Sums of squares for the gap of a 5-state chain with a matrix-product ground state

On an infinite chain with the states |0⟩, |1⟩, |2⟩, |3⟩, |4⟩, Ω has amplitudes ⋯A(s₁)A(s₂)⋯, where
A(0) = [[0,0,2], [−1,0,0], [0,1,0]]
A(1) = [[1,0,0], [0,−3,0], [0,0,−3]]
A(2) = [[0,2,0], [0,0,−1], [−2,0,0]]
A(3) = [[0,2,0], [0,0,1], [1,0,0]]
A(4) = [[0,0,2], [1,0,0], [0,1,0]]
In H = Σhᵢ, each h projects 2 adjacent sites on the kernel of their density matrix in Ω. Bound the bulk gap Δ.

All bounds are rounded outwards (lower ones down, upper ones up). The factor after “at least” comes from the printed bounds, and is rounded down.

The entries of A(s₁)A(s₂) give the 2-site states that occur in Ω:
(1,1): −4|02⟩ + 2|03⟩ + |11⟩ − 2|20⟩ + 2|24⟩ − 2|30⟩ + 2|34⟩ − 4|42⟩ + 2|43⟩
(1,2): 2|00⟩ + 2|04⟩ + 2|12⟩ + 2|13⟩ − 6|21⟩ − 6|31⟩ + 2|40⟩ + 2|44⟩
(1,3): −6|01⟩ + 2|10⟩ + 2|14⟩ − 2|22⟩ + 2|23⟩ − 2|32⟩ + 2|33⟩ − 6|41⟩
(2,1): −|01⟩ + 3|10⟩ − 3|14⟩ + 2|22⟩ − |23⟩ − 2|32⟩ + |33⟩ + |41⟩
(2,2): −2|02⟩ − 2|03⟩ + 9|11⟩ − |20⟩ − |24⟩ + |30⟩ + |34⟩ + 2|42⟩ + 2|43⟩
(2,3): −2|00⟩ − 2|04⟩ + 3|12⟩ − 3|13⟩ + 3|21⟩ − 3|31⟩ + 2|40⟩ + 2|44⟩
(3,1): −|00⟩ + |04⟩ + 6|12⟩ − 3|13⟩ − 2|21⟩ + |31⟩ − |40⟩ + |44⟩
(3,2): −3|01⟩ − 3|10⟩ − 3|14⟩ − 4|22⟩ − 4|23⟩ + 2|32⟩ + 2|33⟩ − 3|41⟩
(3,3): −|02⟩ + |03⟩ + 9|11⟩ − 4|20⟩ − 4|24⟩ + 2|30⟩ + 2|34⟩ − |42⟩ + |43⟩
They span 9 of 25 dimensions. Products of length 2 span all 3×3 matrices and 3 sites have exactly 9 zero-energy states. So on any longer stretch those differ only by their end indices, and Ω is the infinite chain's only one. The range of h, split into the parts P that it does not mix, is the orthogonal complement, spanned by these vectors:
P₁: |00⟩ − |04⟩ − |40⟩ + |44⟩; |00⟩ − |04⟩ − |12⟩ − 2|13⟩ − |21⟩; |00⟩ + |04⟩ + |12⟩ + |13⟩ + |21⟩ + |31⟩ + 2|40⟩; 2|00⟩ + 3|04⟩ − |13⟩ + 2|21⟩ − |31⟩ − |40⟩; |00⟩ + |12⟩ + |21⟩ − 2|31⟩ − 2|40⟩ − 3|44⟩
P₂: |10⟩ − |14⟩ − |22⟩ + |23⟩ + |32⟩ − |33⟩; |01⟩ + 2|10⟩ + |14⟩ − |22⟩ − |23⟩ + |32⟩ + |33⟩; |01⟩ + |10⟩ + |22⟩ − |23⟩ + |32⟩ − |33⟩ − 2|41⟩; 2|01⟩ − |14⟩ − |22⟩ + |23⟩ − |32⟩ + |33⟩ − |41⟩; |10⟩ + |14⟩ − |22⟩ − 2|23⟩ − |32⟩ − 2|33⟩
P₃: |02⟩ − |03⟩ − |42⟩ + |43⟩; |03⟩ + |20⟩ + |30⟩ + |43⟩; |20⟩ − |24⟩ − |30⟩ + |34⟩; |02⟩ + |03⟩ − |20⟩ + |24⟩ + |42⟩ + |43⟩; 2|02⟩ + 2|03⟩ + 2|11⟩ + 2|20⟩ + |24⟩ − 2|30⟩ − |34⟩ − |42⟩ − |43⟩; |02⟩ − |03⟩ + |20⟩ + 2|24⟩ + 3|30⟩ + 4|34⟩ − |42⟩ − |43⟩

The transfer map E(X) = ΣA(s)XA(s)ᵀ is [[1,8,8], [2,9,2], [5,2,9]] on X₁₁,X₂₂,X₃₃ and [[−3,0,0], [0,9,3], [−2,4,−3]] on X₁₂,X₂₃,X₃₁ (likewise transposed). From (x + 3)³(x − 7)(x − 15)(x² − 6x − 39)² = 0 its top eigenvalue is λ = 15, with left eigenvector L = diag(1, 2, 2) and right R = diag(16, 11, 17). The next in modulus is 9.93, so the correlation length is 2.42.

One site has density matrix [[61,0,0,0,29], [0,260,0,0,0], [0,0,103,−27,0], [0,0,−27,55,0], [29,0,0,0,61]]/540. A single mode Σₓe^(ikx)(Oₓ − ⟨O⟩)Ω is orthogonal to Ω, so Δ is at most its energy f/S, where f and S are the Fourier sums over all x of ⟨O₀†HOₓ⟩ and of the connected Cₓ = ⟨O₀†Oₓ⟩. Cₓ and S come from unrounded values. The 9 best distinct bounds from the |s⟩⟨t|, with k the best multiple of π/2 or π/3 for each O:
O | ⟨O⟩ | C₀, C₁, C₂ | f | k | S | Δ ≤
|1⟩⟨0| | 0 | 61/540, −17/2700, 0.0178 | 0.07788 + 0.001256 cos k | 0 | 0.1783 | 0.444
|1⟩⟨1| | 13/27 | 182/729, 0.0492, −0.00983 | 0.2066 + 0.08891 cos k | 2π/3 | 782/3645 | 0.756
|1⟩⟨2| | 0 | 103/540, −7/540, 0.0319 | 0.143 + 0.0144 cos k | π | 155/552 | 0.458
|1⟩⟨3| | 0 | 11/108, 13/2700, 0.0147 | 0.0672 − 0.00225 cos k | 0 | 157/810 | 0.336
|1⟩⟨4| | 0 | 61/540, −17/2700, 0.0172 | 0.0779 − 0.00273 cos k | 0 | 695/3888 | 0.421
|2⟩⟨0| | 0 | 61/540, 77/4050, 0.00522 | 0.1136 + 0.03216 cos k | 0 | 61/324 | 0.775
|2⟩⟨1| | 0 | 13/27, −7/540, 0.0319 | 0.4402 + 0.08556 cos k | π | 0.5715 | 0.621
|2⟩⟨3| | −1/20 | 0.0994, −49/3600, 7/3600 | 0.1005 − 0.008407 cos k | π | 0.1321 | 0.825
|2⟩⟨4| | 0 | 61/540, −1/450, −29/6750 | 0.1136 − 0.01155 cos k | π/3 | 0.1183 | 0.912
Optimizing a plane wave of one tensor B that replaces the A's on 1, 2, 3 sites (36, 180, 900 parameters, 6 s) gives Δ ≤ 0.0502, 0.0387, 0.0370 at k = 0.

Lower bounds. Let εₘ be the least nonzero level of m consecutive terms with open ends. Terms more than 1 apart commute, so their products are ≥ 0, and ‖h‖ ≤ 1. Squaring the block and adding its translates, as Knabe did, then gives Δ ≥ (mεₘ − 1)/(m − 1), which no length below makes positive. More flexibly, a semidefinite program makes Σᵢⱼhᵢhⱼ/(m − |i − j|) − γΣhᵢ/m + Y⊗1 − 1⊗Y ≥ 0 on the block, where Y acts on the excited states of m − 1 terms, within each class of strings that they connect. Over all translates Y cancels and only distant products are missing, so H² ≥ γH and Δ ≥ γ.
m | largest matrix | εₘ ≥ | unknowns in Y | γ | seconds
2 | 42 | 0.0741 | 51 | fails (≈ −0.70) | 0.05
3 | 209 | 0.0770 | 2301 | fails (≈ −0.068) | 6

So Δ ≤ 0.0370, and none of these lower bounds is positive. The level ε₃ exceeds Δ by a factor of at least 2.0. A ring of 6 sites has gap 0.0399 (uncertified), but these bounds are for the infinite chain.